The saturation field of a spin-½ Heisenberg strip with two sites and one pentagon per cell

Each cell n ∈ ℤ has spins aₙ and bₙ of length ½ (ħ = 1), and

H = H₀ − h Sᶻ_total, with H₀ = Σₙ [aₙ·bₙ + aₙ·aₙ₊₁ + bₙ·bₙ₊₂].

Bracket h_sat, the least h at which the polarized state is a ground state.

Upper bounds are rounded up.

The polarized state has ⟨H₀⟩ = 0.75 per cell. A magnon (one spin lowered by a step) of momentum k costs an eigenvalue of h + T, where the Hermitian matrix T has

T_aa = −1.5 + cos k, T_bb = −1.5 + cos 2k, T_ab = 0.5.

With u = cos k, det(h + T) = h² + 2u²h + uh − 4h + 2u³ − 3u² − 2.5u + 3.5. This is h(h − 1) at k = 0 and h² − 3h + 1 at k = π. Over all k, the largest root in h occurs at k ≈ 0.515π. Below it a magnon lowers the energy, so h_sat ≥ h₁ ≈ 2.7104598.

For each spin let ν = ½ − Sᶻ and β = S⁺. Then, summing the quadratic form over sites, H = const + β†(h + T)β + V, with

V = Σₙ [ν(aₙ)ν(bₙ) + ν(aₙ)ν(aₙ₊₁) + ν(bₙ)ν(bₙ₊₂)].

Every part is nonnegative at h₁, so h_sat = h₁ exactly.

For comparison, H is the sum of the translates of

K = (1/2) (a₂·b₂ + a₃·b₃) + a₂·a₃ + b₁·b₃ − h[(1/2) (aᶻ₂ + aᶻ₃) + (1/3) (bᶻ₁ + bᶻ₂ + bᶻ₃)],

whose polarized state lies below all its states with 1, 2, 3 and 4 magnons beyond h ≈ 3.575, 2.854, 1.996 and 0.894 respectively (no larger number needs more than the highest of these), so h_sat ≤ 3.575. Adding to K the best terms that cancel between translates gives 2.71046.

With coupling g on bₙ·bₙ₊₂, the cluster b₁…b₄ confirms each h₁ as h_sat to 0.00001:

g | h₁ | reached at
−1 | (3 + √5)/2 ≈ 2.6180 | k = π
0.25 | (3 + √5)/2 ≈ 2.6180 | k = π
0.5 | (3 + √5)/2 ≈ 2.6180 | k = π
1.5 | 3.6183 | k ≈ 0.503π
2 | 4.5812 | k ≈ 0.501π
3 | 6.5495 | k ≈ 0.500π